Bounds on the magnetization of the Kondo lattice model on the diamond chain at n = 8/9

Spin-½ electrons move on an infinite one-dimensional lattice with sites A, B and C in each cell. Each site i also has a localized spin ½, labelled i′. Each cell's bonds, with the far end's cell offset in brackets, are A–B, A–C, B–A(1), C–A(1). Coordination numbers are 4 for A, and 2 for B and C.

  H = −Σ_bonds t T_ij + Σ_sites J_K S_i·S_i′,

with T_ij = Σ_σ (c†_iσ c_jσ + h.c.), n_i = n_i↑ + n_i↓ and S_i the spin at i. Here t = 1 and J_K = 4. There are n = 8/9 electrons per site, or 8/3 per cell. Let m be twice the total Sᶻ per site, and e(m) the lowest energy per site at that m. How large can m be in a ground state, with and without a field term −b m?

Bounds are rounded outwards (lower ones down, upper ones up), the lines' intercepts down and trial values Φ up; a tiny safety margin can shift even round values. Percentages come from the printed numbers, and the percentage of saturation is rounded up.

Lower bounds come from Anderson's argument. In a symmetry-averaged state equivalent terms have equal means, so one cell of H − μ Σ n_i − 2bSᶻ has the same mean as any cluster operator h with the same total coefficient for each type of term. That mean is at least the lowest level of h over all particle numbers. The equivalent sites are B ~ C. The coefficients are optimized on the sites A0 B0 A1, and then on A0 B0 C0 A1 B1, there with T_ij and S_i·S_j allowed on further pairs, in 7 s a point. Sites are named by position, so B1 is site B of cell 1. Upper bounds are from matrix-product states of bond dimension up to 56. The gap between the two is given relative to the energy 0.344 that the lowest trial state gains over uncorrelated sites, filled at random so as to minimize just the on-site terms. These have energy −2.667.

At m = 7/9, with sites numbered from 1 as listed, the coefficients on three sites, at μ = −0.85 and b = 1.4, round to
  h = −4(T_12 + T_23)/2 + 4(S_1·S_1′ + S_3·S_3′)/2 + 8 S_2·S_2′ + 0.85(n_1 + n_3)/2 + 1.7 n_2 − 2.8(Sᶻ_1 + Sᶻ_3)/2 − 2.8(Sᶻ_1′ + Sᶻ_3′)/2 − 5.6 Sᶻ_2 − 5.6 Sᶻ_2′.
With 0, 1, 2, … electrons the lowest levels are about −4.20, −7.37, −8.585, −8.584, −7.69, −5.10, 0.90. The proved minimum gives e ≥ [−8.5854 − 0.85 × 8/3 + 1.4 × 7/3]/3 ≥ −2.529.

At m = 5/3, the coefficients on three sites, at μ = −0.11 and b = 3.94, round to
  h = −4(T_12 + T_23)/2 + 4(S_1·S_1′ + S_3·S_3′)/2 + 8 S_2·S_2′ + 0.11(n_1 + n_3)/2 + 0.22 n_2 − 7.88(Sᶻ_1 + Sᶻ_3)/2 − 7.88(Sᶻ_1′ + Sᶻ_3′)/2 − 15.76 Sᶻ_2 − 15.76 Sᶻ_2′.
The levels are about −11.82, −18.89, −20.309, −20.310, −20.14, −18.61, −11.16. The proved minimum gives e ≥ [−20.3101 − 0.11 × 8/3 + 3.94 × 5]/3 ≥ −0.302. A separate certificate, not shown, has less rounded coefficients, and its own minimum over all particle numbers gives −0.301.

The table's other lower bounds, including all those on 5 sites, come from separate certificates that are not shown. Unless stated otherwise, what follows uses the better lower bound in each row. Full polarization is m = 17/9. Each certificate holds at every m, as a line of slope b below e(m).
m | lower bound, 3 sites | lower bound, 5 sites | upper bound | gap | the better bound's line
0 | −3.213 | −3.083 | −3.011 | 21% | −3.083
7/9 | −2.529 | −2.161 | −2.025 | 40% | −3.585 + 1.83m
1 | −2.161 | −1.751 | −1.604 | 43% | −3.615 + 1.864m
11/9 | −1.746 | −1.333 | −1.185 | 43% | −3.657 + 1.901m
13/9 | −1.127 | −0.889 | −0.760 | 38% | −4.1 + 2.223m
5/3 | −0.301 | −0.254 | −0.176 | 23% | −5.594 + 3.204m
17/9 | 0.574 | 0.574 | 0.589 | 4.4% | –
At full polarization any large enough b will do, so no line is listed.

Without a field, no line may lie above a trial energy at the ground state's m. Here the state with m = 0 reaches −3.011, so m ≤ (−3.011 + 3.585)/1.83 ≤ 0.32. That is 17% of saturation at most. By convexity and spin reversal e(0) is the minimum, so full polarization costs at least 0.574 + 3.011 = 3.585 and at most 0.589 + 3.083 = 3.672 per site. To beat the state with m = 5/3, saturation needs b ≥ (0.574 + 0.176)/(2/9) ≥ 3.375.

In a field, m minimizes e − bm. A line a + sm and a trial value Φ of e − bm then require a + (s − b)m ≤ Φ.
  At b = 0.6 the state with m = 0 reaches −3.011, so m ≤ (−3.011 + 3.585)/(1.83 − 0.6) ≤ 0.47.
  At b = 1.3 the state with m = 7/9 reaches −3.036, so m ≤ (−3.036 + 3.615)/(1.864 − 1.3) ≤ 1.03.
  At b = 1.9 the state with m = 11/9 reaches −3.507, so m ≥ (−3.507 + 3.083)/(0 − 1.9) ≥ 0.22 and m ≤ (−3.507 + 5.594)/(3.204 − 1.9) ≤ 1.61.
  At b = 2.6 the state with m = 13/9 reaches −4.515, so m ≥ (−4.515 + 3.657)/(1.901 − 2.6) ≥ 1.22 and m ≤ (−4.515 + 5.594)/(3.204 − 2.6) ≤ 1.79.

Convexity also brackets the field that holds a given m between chords:
  m = 7/9: b ≥ (−2.161 + 3.011)/(7/9) ≥ 1.09 and b ≤ (−0.760 + 2.161)/(2/3) ≤ 2.11
  m = 1: b ≥ (−1.751 + 3.011) ≥ 1.26 and b ≤ (−0.760 + 1.751)/(4/9) ≤ 2.23
  m = 11/9: b ≥ (−1.333 + 2.025)/(4/9) ≥ 1.55 and b ≤ (−0.760 + 1.333)/(2/9) ≤ 2.58
  m = 13/9: b ≥ (−0.889 + 2.025)/(2/3) ≥ 1.70 and b ≤ (−0.176 + 0.889)/(2/9) ≤ 3.21
  m = 5/3: b ≥ (−0.254 + 0.760)/(2/9) ≥ 2.27 and b ≤ (0.589 + 0.254)/(2/9) ≤ 3.80